Ground-state bootstrap of a circuit of five Josephson junctions on four islands

Superconducting islands 1, 2, 3 and 4 and the ground, 0, are joined by the junctions 1–2, 2–3, 2–4 (area 0.5), 3–4 (flux phase π) and 4–0. A junction of the default area, 1, has capacitance C and Josephson energy 3, in units of e²/2C. A further capacitance 2C joins 1–0. H = 4nᵀc⁻¹n + V, where c is the capacitance matrix in units of C, nⱼ = −i ∂/∂φⱼ counts Cooper pairs, with no cut-off, and
  V = −3 cos φ₄ − 3 cos(φ₁ − φ₂) − 1.5 cos(φ₂ − φ₄) − 3 cos(φ₂ − φ₃) + 3 cos(φ₃ − φ₄).
Bound the ground energy E₀ on both sides.

Bounds, including derived ones, are rounded outwards (lower ones down, upper ones up). Gaps and growth factors come from the printed numbers.

Here c = [3, −1, 0, 0; −1, 2.5, −1, −0.5; 0, −1, 2, −1; 0, −0.5, −1, 2.5], so the charging energy is (12n₁² + 16n₁n₂ + 12n₁n₃ + 8n₁n₄ + 24n₂² + 36n₂n₃ + 24n₂n₄ + 31n₃² + 32n₃n₄ + 20n₄²)/7. The ground state is invariant under (φ₁, φ₂, φ₃, φ₄) → (−φ₁, −φ₂, −φ₃, −φ₄). For an angle θ, write i[H, θ] = 2κm with [θ, m] = i, and V′ = i[m, V]. The stationarity of m sin tθ is the recursion 2κt⟨m cos tθ m⟩ = ⟨V′ sin tθ⟩ − ½κt³⟨cos tθ⟩. For instance, at t = 1:
  θ = φ₁ − φ₂: κ = 20/7, m = 0.2n₁ − 0.8n₂ − 0.6n₃ − 0.4n₄, V′ = −1.2 sin φ₄ + 3 sin(φ₁ − φ₂) − 0.6 sin(φ₂ − φ₄) − 0.6 sin(φ₂ − φ₃) + 0.6 sin(φ₃ − φ₄)
    ⟨m cos θ m⟩ = (105 + 21⟨cos(φ₁ − φ₄)⟩ + 21⟨cos(φ₁ − φ₃)⟩ − 100⟨cos(φ₁ − φ₂)⟩ + 42⟨cos(φ₁ − φ₂ + φ₄)⟩ − 42⟨cos(φ₁ − φ₂ − φ₄)⟩ − 105⟨cos(2φ₁ − 2φ₂)⟩ − 21⟨cos(φ₁ − φ₂ + φ₃ − φ₄)⟩ + 21⟨cos(φ₁ − φ₂ − φ₃ + φ₄)⟩ − 21⟨cos(φ₁ − 2φ₂ + φ₃)⟩ − 21⟨cos(φ₁ − 2φ₂ + φ₄)⟩)/400
  θ = φ₂ − φ₄: κ = 20/7, m = 0.2n₁ + 0.6n₂ + 0.1n₃ − 0.4n₄, V′ = −1.2 sin φ₄ − 1.2 sin(φ₁ − φ₂) + 1.5 sin(φ₂ − φ₄) + 1.5 sin(φ₂ − φ₃) − 1.5 sin(φ₃ − φ₄)
    ⟨m cos θ m⟩ = (105 + 84⟨cos φ₂⟩ + 84⟨cos(φ₁ − φ₄)⟩ − 200⟨cos(φ₂ − φ₄)⟩ − 105⟨cos(φ₂ − φ₃)⟩ + 105⟨cos(φ₃ − φ₄)⟩ − 84⟨cos(φ₂ − 2φ₄)⟩ − 84⟨cos(φ₁ − 2φ₂ + φ₄)⟩ − 105⟨cos(2φ₂ − 2φ₄)⟩ − 105⟨cos(2φ₂ − φ₃ − φ₄)⟩ + 105⟨cos(φ₂ + φ₃ − 2φ₄)⟩)/800

For a real periodic F, H is the local energy ε = (H exp F)/exp F plus a positive form in the operators ∂ⱼ − ∂ⱼF. Take
  F = 0.5 cos φ₄ + 0.5 cos(φ₁ − φ₂) + 0.2 cos(φ₂ − φ₄) + 0.5 cos(φ₂ − φ₃) − 0.5 cos(φ₃ − φ₄)
  ∂₁F = −0.5 sin(φ₁ − φ₂)
  ∂₂F = 0.5 sin(φ₁ − φ₂) − 0.2 sin(φ₂ − φ₄) − 0.5 sin(φ₂ − φ₃)
  ∂₃F = 0.5 sin(φ₂ − φ₃) + 0.5 sin(φ₃ − φ₄)
  ∂₄F = −0.5 sin φ₄ + 0.2 sin(φ₂ − φ₄) − 0.5 sin(φ₃ − φ₄)
  ε = (−406 − 32 cos φ₂ + 40 cos φ₃ − 440 cos φ₄ − 32 cos(φ₁ − φ₄) − 40 cos(φ₁ − φ₃) − 440 cos(φ₁ − φ₂) − 170 cos(φ₂ − φ₄) − 420 cos(φ₂ − φ₃) + 420 cos(φ₃ − φ₄) + 100 cos 2φ₄ − 80 cos(φ₁ − φ₂ + φ₄) + 80 cos(φ₁ − φ₂ − φ₄) + 32 cos(φ₂ − 2φ₄) − 40 cos(φ₂ − φ₃ + φ₄) + 40 cos(φ₂ − φ₃ − φ₄) − 40 cos(φ₃ − 2φ₄) + 100 cos(2φ₁ − 2φ₂) + 40 cos(φ₁ − φ₂ + φ₃ − φ₄) − 40 cos(φ₁ − φ₂ − φ₃ + φ₄) + 40 cos(φ₁ − 2φ₂ + φ₃) + 32 cos(φ₁ − 2φ₂ + φ₄) + 16 cos(2φ₂ − 2φ₄) + 40 cos(2φ₂ − φ₃ − φ₄) + 95 cos(2φ₂ − 2φ₃) − 40 cos(φ₂ + φ₃ − 2φ₄) − 90 cos(φ₂ − 2φ₃ + φ₄) + 95 cos(2φ₃ − 2φ₄))/280
A sum of squares proves ε ≥ −5.7, so E₀ ≥ −5.7.

At level L, an operator O combines products of up to L of V's exponentials, and of up to L − 1 with one nⱼ. Every state has ⟨O†O⟩ ≥ 0, and the ground state is stationary and has ⟨O†[H, O]⟩ ≥ 0 too. The least and greatest ⟨H⟩ that they allow bound E₀, by exactly checked semidefinite duals. The gap is from the lower bound to the best trial energy, relative to the energy gained from V, −E₀ ≈ 4.36.

L | operators | lower, from ⟨O†O⟩ alone | lower | upper | gap | seconds
1 | 15 | −5.35 | −5.03 | none | 0.15 | 0.1
2 | 99 | −4.48 | −4.395 | −0.67 | 0.0092 | 110

Trial states give E₀ ≤ −1.83 (a product state) and E₀ ≤ −4.355 (all |nⱼ| ≤ 6). With constraints left out at level 2:

restriction | lower | distance from the best trial energy grows by
only multiples of one term's angle | −4.412 | ×1.4
no product of two exponentials | −4.53 | ×4.4
no new operator uses φ₄ | −4.56 | ×5.1

The constraints bound other means too. The last two columns are uncertified.

mean of | certified at level 2, with ⟨H⟩ ≤ the trial energy | an optimum of ⟨O†O⟩ ≥ 0 at level 1 | product state
cos(φ₁ − φ₂) | [0.605, 0.680] | 0.67 | 0.32
cos(φ₂ − φ₃) | [0.48, 0.62] | 0.58 | 0.22

With a flux phase of 0 on junction 3–4 instead, level 2 and a trial state put E₀ in [−5.992, −5.945], lower by at least 1.55. Second-order perturbation theory gives −6.86, which is provably too low.